Two-sided Dirac bounds for an inner electron in a screened Au atom

In the continuum in three dimensions (ħ = c = 1, unit mass), the radial Dirac equations are G′ + κG/r = (1 + E − V)F and F′ − κF/r = (1 − E + V)G, with V = −0.577/(r(1 + 0.021r)²). This is a rounded one-electron model for Z = 79, with mc² taken as 511 keV. The less singular solution is taken at r = 0. Bound the lowest level above −1 for κ = −1 (1s1/2), κ = −2 (2p3/2) and κ = 1 (2p1/2). Errors are relative to the binding energy 1 − E.

Bounds are rounded outwards (lower ones down, upper ones up). Errors come from the printed numbers.

Eliminating F shows that Q = ∫[(G′ + κG/r)²/(1 + E − V) + (1 − E + V)G²] dr vanishes on an eigenfunction. Its denominator is positive for E > −1, as V ≤ 0. Completing the square with any guess y(r) for −F/G gives Q ≥ ∫(1 + y²)(L − E)G² dr, where L = V + (1 − y² + y′ − 2κy/r)/(1 + y²). So E ≥ inf L. Since Q falls as E rises, any G with Q < 0 at a trial energy under 1 puts a level below it (Talman's minimax). Averages are taken in G². From a simple start, and with coefficients from convex optimization, each step adds the term that does best and can be rounded and proved in interval arithmetic, with near ties going to the shorter formula. A few of the others, picked by rank, are compared with it, using unrounded and uncertified optima. The tables give L at a few radii, the lower bound's error, and the time to round and prove it. Errors are measured from the middle of a validated node count's interval.

Take κ = −1 (1s1/2). As V ≥ −0.577/r, E ≥ √(1 − 0.577²) ≥ 0.816 (15%).
1. With y = 0.318, L = V + (0.898876 + 0.636/r)/1.101124 ≥ 0.816, tightest at r = ∞.
2. Adding 1/(10 + r) removes 95% of the error. That gain would be 99% as large with e^(−0.1r) and 19% with r/√(0.04 + r²). With y = 0.2965 + 0.23/(10 + r), y′ + 2y/r = 0.593/r + 0.23(20 + r)/(r(10 + r)²) and L ≥ 0.8383, tightest at r ≈ 1.3 and ∞.
3. Adding e^(−0.2r) removes 99% of the error. That gain would be 99.7% as large with r e^(−0.1r) and 37% with r e^(−0.5r). With y = 0.294 + 0.397/(10 + r) − 0.016046e^(−0.2r), y′ + 2y/r = 0.588/r + 0.397(20 + r)/(r(10 + r)²) + 0.0032092(r − 10)e^(−0.2r)/r and L ≥ 0.839356, tightest at r ≈ 0.80 and 3.8.
A node count gives 0.83937081 < E < 0.83937082.
step | L(0.3) | L(0.94) | L(2) | L(3.7) | L(7) | error | time
1 | 0.842 | 0.840 | 0.839 | 0.838 | 0.836 | 15% | 20 ms
2 | 0.8436 | 0.8385 | 0.8387 | 0.8401 | 0.8421 | 0.67% | 0.1 s
3 | 0.839438 | 0.839358 | 0.839369 | 0.839357 | 0.839483 | 0.0092% | 0.2 s
G = r e^(−0.68r) has ⟨V⟩ ≈ −0.369683 and ⟨0.68²/(1.843 − V)⟩ ≈ 0.212633, whose sum is below −0.157, so E ≤ 0.843 (2.3%). G = r^0.82 e^(−0.576r) has ⟨V⟩ ≈ −0.382682528 and ⟨(0.18/r + 0.576)²/(1.839374 − V)⟩ ≈ 0.222056490, whose sum is below −0.160626, so E ≤ 0.839374 (0.0020%). The Schrödinger equation gives about 0.8560, rest mass included, which these bounds exclude even without the node count.

Take κ = −2 (2p3/2). As V ≥ −0.577/r, E ≥ √(1 − (0.577/2)²) ≥ 0.9574 (82%).
1. With y = 0.148, L = V + (0.978096 + 0.592/r)/1.021904 ≥ 0.9571, tightest at r = ∞.
2. Adding 1/(20 + r) removes 98% of the error. That gain would be 98% as large with e^(−0.05r). With y = 0.1097 + 0.85/(20 + r), y′ + 4y/r = 0.4388/r + 0.85(80 + 3r)/(r(20 + r)²) and L ≥ 0.9762, tightest at r ≈ 6.5 and ∞.
3. Adding e^(−0.1r) removes 97% of the error. That gain would be 99% as large with r e^(−0.05r). With y = 0.105 + 1.204/(20 + r) − 0.01741e^(−0.1r), y′ + 4y/r = 0.42/r + 1.204(80 + 3r)/(r(20 + r)²) + 0.001741(r − 40)e^(−0.1r)/r and L ≥ 0.976583, tightest at r ≈ 4.6 and 12.
A node count gives 0.97659296 < E < 0.97659297.
step | L(2) | L(4.8) | L(8.3) | L(13) | L(20) | error | time
1 | 0.9811 | 0.9786 | 0.9765 | 0.9743 | 0.9718 | 83% | 20 ms
2 | 0.97980 | 0.97637 | 0.97629 | 0.97674 | 0.97720 | 1.7% | 0.1 s
3 | 0.976717 | 0.9765833 | 0.9765879 | 0.9765838 | 0.9766418 | 0.043% | 0.2 s
G = r² e^(−0.28r) has ⟨V⟩ ≈ −0.06181352 and ⟨0.28²/(1.976665 − V)⟩ ≈ 0.03847765, whose sum is below −0.023335, so E ≤ 0.976665 (0.31%). G = r^1.86 e^(−0.265r) has ⟨V⟩ ≈ −0.063220505 and ⟨(0.14/r + 0.265)²/(1.9765973 − V)⟩ ≈ 0.039817767, whose sum is below −0.0234027, so E ≤ 0.9765973 (0.019%).

Take κ = 1 (2p1/2).
1. With y = 0.138 − 1.4/(1 + r), y′ − 2y/r = −0.276/r + 1.4(2 + 3r)/(r(1 + r)²) and L ≥ 0.9619, tightest at r ≈ 3.6 and ∞.
2. Adding r/(2 + r) removes 88% of the error. That gain would be 98% as large with 1/(5 + r). With y = 1.3 − 3.466/(1 + r) − 1.18r/(2 + r), y′ − 2y/r = −2.6/r + 3.466(2 + 3r)/(r(1 + r)²) + 2.36(1 + r)/(2 + r)² and L ≥ 0.9715, tightest at r ≈ 1.4, 6.2 and ∞.
3. Adding r/√(100 + r²) removes 68% of the error. That gain would be 89% as large with r e^(−0.05r). With y = 1.6 − 3.843/(1 + r) − 1.563r/(2 + r) + 0.0807r/√(100 + r²), y′ − 2y/r = −3.2/r + 3.843(2 + 3r)/(r(1 + r)²) + 3.126(1 + r)/(2 + r)² − 0.1614(50 + r²)/(100 + r²)^(3/2) and L ≥ 0.97235, tightest at r ≈ 5.3 and 13.
A node count gives 0.9727495 < E < 0.9727496.
step | L(1) | L(3.9) | L(7.1) | L(12) | L(20) | error | time
1 | 1.0866 | 0.9621 | 0.9671 | 0.9707 | 0.9716 | 40% | 0.1 s
2 | 0.9761 | 0.9726 | 0.9717 | 0.9732 | 0.9748 | 4.6% | 0.4 s
3 | 0.97565 | 0.97257 | 0.97242 | 0.97236 | 0.97258 | 1.5% | 0.4 s
G = r² e^(−0.32r) has ⟨V⟩ ≈ −0.0728279 and ⟨(3/r − 0.32)²/(1.97353 − V)⟩ ≈ 0.0463559, whose sum is below −0.02647, so E ≤ 0.97353 (2.9%). G = r^1.56 e^(−0.26r) has ⟨V⟩ ≈ −0.07669909 and ⟨(2.56/r − 0.26)²/(1.972806 − V)⟩ ≈ 0.04950474, whose sum is below −0.027194, so E ≤ 0.972806 (0.21%).

Without the node counts, the best bounds above put E(−2) − E(−1) between 70.113 and 70.131 keV, and E(1) − E(−2) between −2.18 and −1.93 keV, which fixes the sign of this spin–orbit splitting.